Moment hierarchy for the transverse-field Ising ferromagnet on the stacked square-octagon lattice, J = (−1, −1, −1), h = 3.5

Spins 1/2 with Pauli matrices X, Y, Z sit on the infinite stacked square-octagon lattice (identical layers directly above each other). Its 3D cell has four sites (A1 to A4), and A4(0,−1,0) is A4 shifted by (0,−1,0) cells. Each cell's ten bonds form three symmetry classes:
class 1, J₁ = −1: A1–A2, A1–A3, A2–A4, A3–A4 (in a layer, making squares)
class 2, J₂ = −1: A1–A4(0,−1,0), A2–A3(1,0,0) (in a layer, making dimers)
class 3, J₃ = −1: A1–A1(0,0,1), A2–A2(0,0,1), A3–A3(0,0,1), A4–A4(0,0,1) (between layers, making chains)
H = Σ J ZᵢZⱼ − h Σ Xᵢ counts each bond once, with h = 3.5. Bound the ground-state energy per site, e.

Bounds and proved ranges are rounded outwards (lower ends down, upper ends up). Gaps and percentages come from the printed numbers.

Let z₁, z₂, z₃ be the means of ⟨ZZ⟩ over each class and x that of ⟨X⟩ over the sites. Then e = −z₁ − 0.5 z₂ − z₃ − 3.5 x. A site's X term anticommutes with its half of its bonds, of norm 2.5. Their squares add, so e ≥ −√(3.5² + 2.5²) ≥ −4.3012.

Any state bounds e from above. These repeat a unit along the given cell vectors, perhaps with commuting or disjoint gates on top, so that interval arithmetic can evaluate them on the infinite lattice.
optimized unit | repeated by | e ≤
four unentangled spins | (1,0,0) (0,1,0) (0,0,1) | −3.725 + 10⁻⁶
four spins with 10 commuting gates exp(−iθSᶻSᶻ), one a bond, in local axes | (1,0,0) (0,1,0) (0,0,1) | −3.7634
one 16-site cluster | (1,0,0) (0,1,0) (0,0,4) | −3.7523
one 16-site cluster joined by four 4-site gates | (1,0,0) (0,1,2) (0,1,−2) | −3.7668

The matrix ⟨P†Q⟩ over any list of operators is positive semidefinite in every state. A ground state averaged over symmetries keeps its energy, so entries can be equated under translations and 16 point operations, and many vanish or coincide by spin symmetries and time reversal. Optimizing over the remaining entries, or moments, is a semidefinite program, whose dual certificate is verified in interval arithmetic. The list is centred on A1, with 1 included, and reach is the sum of an operator's sites' distances from the centre, in bonds. For example, with A1, A2, A4(0,−1,0), A1(0,0,1) as sites 0 to 3, the matrix's real part includes
P \ Q | Z₀ | Z₁ | Z₂ | Z₃ | iY₀
Z₀ | 1 | z₁ | z₂ | z₃ | x
Z₁ | z₁ | 1 | ⟨Z₁Z₂⟩ | ⟨Z₁Z₃⟩ | 0
Z₂ | z₂ | ⟨Z₁Z₂⟩ | 1 | ⟨Z₂Z₃⟩ | 0
Z₃ | z₃ | ⟨Z₁Z₃⟩ | ⟨Z₂Z₃⟩ | 1 | 0
iY₀ | x | 0 | 0 | 0 | 1

rung | operators added (how many) | moments | e ≥ | relative gap to −3.7668 | uncertified z₁, z₂, z₃, x | seconds
1 | X, Y, Z to reach 1 (18); H's own bond strings to reach 1 (5) | 33 | −3.9236 | 4.2% | 0.49, 0.49, 0.49, 0.77 | <0.1
2 | X, Y, Z to reach 2 (57) | 115 | −3.8325 | 1.7% | 0.48, 0.47, 0.47, 0.76 | <0.1
3 | other Pauli strings on bonds to reach 1 (40) | 234 | −3.8081 | 1.1% | 0.45, 0.45, 0.45, 0.77 | <0.1
4 | products of spins two steps apart to reach 2 (207) | 1274 | −3.7966 | 0.79% | 0.43, 0.43, 0.43, 0.77 | 1
5 | X, Y, Z to reach 3 (135); H's own bond strings to reach 3 (25); three-spin products to reach 2 (270) | 4352 | −3.7816 | 0.39% | 0.44, 0.44, 0.44, 0.76 | 28
Three-spin products live on connected triples.

Starting from rung 4's −3.7966, each group of operators is either dropped or extended by one shell, and the extensions' gains were used to choose rung 5:
operators | e ≥ if dropped | next reach (how many) | moments | e ≥ if extended
X, Y, Z | −3.8011 | 3 (135) | 2203 | −3.7839
H's own bond strings | −3.7971 | 3 (25) | 1563 | −3.7961
other Pauli strings on bonds | −3.8014 | 3 (200) | 3154 | −3.7916
products of spins two steps apart | −3.8081 | not run | – | –
three-spin products | absent | 2 (270) | 1384 | −3.7937
Dropping products of spins two steps apart costs most, 0.0115 or 39% of that rung's gap. Of the extensions that were run, that of X, Y, Z gains most, 0.0127 or 43% of that rung's gap.

Rung 5 raises the −4.3012 found by hand to −3.7816, with a separate certificate that isn't printed. So −3.7816 ≤ e ≤ −3.7668, which is 0.0418 to 0.0566 below the unentangled state's −3.725. Quantum Monte Carlo on 768 sites at temperature 1/10 gives an uncertified −3.7687 ± 0.0012. Minimizing and maximizing a mean under rung 4 and e ≤ −3.7668 bounds it too.
symmetry-averaged mean | rung 5, uncertified | best trial state | proved range
z₁ | 0.443 | 0.456 | 0.252 to 0.596
z₂ | 0.441 | 0.454 | 0.234 to 0.601
z₃ | 0.443 | 0.456 | not run
x | 0.764 | 0.751 | 0.653 to 0.890
ZZ on A1–A4 (2 steps) | 0.406 | not run | 0.172 to 0.583
ZZ on A1–A2(0,0,1) (2 steps) | 0.405 | not run | 0.194 to 0.576
ZZ on A1–A4(0,0,1) (3 steps) | 0.398 | not run | 0.156 to 0.585
ZZ on A1–A2(−1,0,1) (3 steps) | 0.394 | not run | not run
ZZ on A1–A4(0,0,2) (4 steps) | 0.398 | not run | not run

At other values of h, rung 4 and a state with commuting gates, its repeating unit and angles chosen afresh for each row, give these bounds, beside the rung's uncertified means:
h | e ≥ | e ≤ | relative gap | z₁ | z₂ | z₃ | x | ZZ on A1–A4
0.5 | −2.5251 | −2.5250 | 0.0040% | 0.99 | 0.99 | 0.99 | 0.10 | 0.99
1.5 | −2.7276 | −2.7262 | 0.051% | 0.91 | 0.91 | 0.91 | 0.31 | 0.91
2.5 | −3.1447 | −3.1348 | 0.32% | 0.73 | 0.73 | 0.73 | 0.53 | 0.72
4.5 | −4.6678 | −4.6337 | 0.74% | 0.18 | 0.18 | 0.18 | 0.94 | 0.12
5.5 | −5.6250 | −5.6107 | 0.25% | 0.12 | 0.11 | 0.11 | 0.97 | 0.05
7.5 | −7.5867 | −7.5821 | 0.061% | 0.07 | 0.07 | 0.07 | 0.99 | 0.02